The best order of 7 unequal ions on a ring

7 classical particles move on a circle of radius 1: 4 of kind A (charge q = 1) and 3 of kind B (charge q = 4). A pair at chord distance r adds qq′/r. Find the order in the ground state, and enclose its energy E₀.

Bounds, including the cost of other orders, are rounded outwards (lower ones down, upper ones up), and the closest rival's energy down and its slack up. Percentages come from the printed bounds.

Clusters first. Each pair is best off diametrically opposite, which gives AA 6 × 0.5, AB 12 × 2, BB 3 × 8. So E₀ ≥ 51. The sum of a triple's three such pair energies has the minimum (certified as below) AAA 1.732 (×4), AAB 5.032 (×18), ABB 13.321 (×12), BBB 27.713 (×1). Each pair lies in 5 triples, and dividing the total by 5 gives E₀ ≥ 57.01. The 35 clusters of 4, divided by 10, give 61.82. The 21 clusters of 5, divided by 10, give 66.00.

In a fixed cyclic order a pair's angle θ stays between 0 and 2π, and with r = 2 sin(θ/2) its energy has a second derivative of at least (1/8)qq′. Under shifts δ with Σqδ = 0, the pairs' Taylor terms ½ × (1/8)qq′(δ − δ′)² add up to Σqδ², as Σq = 16. So trial angles with net torques G (per radian) bound their whole order by E ≥ E_trial − Σ (1/4)G²/q. Take AABABAB at 0, 32, 86, 141, 196, 251, 307 degrees. For each later particle, a row gives the distance, the pair energy and the torque on that particle, each calculated from the angles.
A₁ | 0.551, 1.814, 3.163 | 1.364, 2.9326, 1.572 | 1.885, 0.5304, 0.094 | 1.981, 2.0197, −0.142 | 1.628, 0.6142, −0.219 | 0.892, 4.4823, −4.495
A₂ | 0.908, 4.4054, 4.323 | 1.628, 0.6142, 0.219 | 1.981, 2.0197, 0.142 | 1.885, 0.5304, −0.094 | 1.351, 2.9604, −1.615
B₃ | 0.923, 4.3314, 4.16 | 1.638, 9.7662, 3.419 | 1.983, 2.0173, 0.133 | 1.873, 8.5409, −1.597
A₄ | 0.923, 4.3314, 4.16 | 1.638, 0.6104, 0.214 | 1.985, 2.015, 0.124
B₅ | 0.923, 4.3314, 4.16 | 1.648, 9.7073, 3.336
A₆ | 0.939, 4.2601, 4.006
particle | G | slack
A₁ | 0.027 | 0.00018
A₂ | 0.188 | 0.0088
B₃ | −0.22 | 0.0030
A₄ | −0.025 | 0.00016
B₅ | 0.083 | 0.00043
A₆ | 0.188 | 0.0088
B₇ | −0.241 | 0.0036
The rows' pair energies sum to 12.3932 + 10.5301 + 24.6558 + 6.9568 + 14.0387 + 4.2601. The minimum for AABABAB is therefore in [72.809, 72.835].

trial for AABABAB | lower | upper | gap/E₀
equal spacing | 68.5 | 73.8 | 7.3%
equilibrium rounded to 5° | 72.50 | 72.86 | 0.49%
equilibrium rounded to 1° | 72.809 | 72.835 | 0.036%
equilibrium rounded to 0.1° | 72.83126 | 72.83151 | 0.00034%
Measured from the final upper bound, the cluster bounds leave 30%, 22%, 15% and 9.4%.

The closest rival, AABAABB, taken at 0, 32, 85, 139, 171, 224, 306, has the torques −0.139, 0.016, 0.215, −0.24, −0.088, 0.152, 0.085, so it can't go below its energy less its slack, 73.001 − 0.027 = 72.974. Certifying all 4 orders (up to rotation and reflection) at their equilibria, in interval arithmetic, took under 0.01 s.
rank | order | spacings, each to the nearest degree | E, at least
1 | AABABAB | 32, 53, 55, 55, 55, 55, 53 | 72.83147
2 | AABAABB | 32, 53, 53, 32, 54, 82, 54 | 72.999
3 | AAABABB | 31, 31, 52, 55, 56, 82, 53 | 73.068
4 | AAAABBB | 30, 30, 30, 52, 82, 82, 52 | 73.346
The first equilibrium's energy is at most 72.83148. So 72.83147 ≤ E₀ ≤ 72.83148, and the ground state is AABABAB. Any inequivalent order costs at least 0.16 more, about 0.22% of E₀.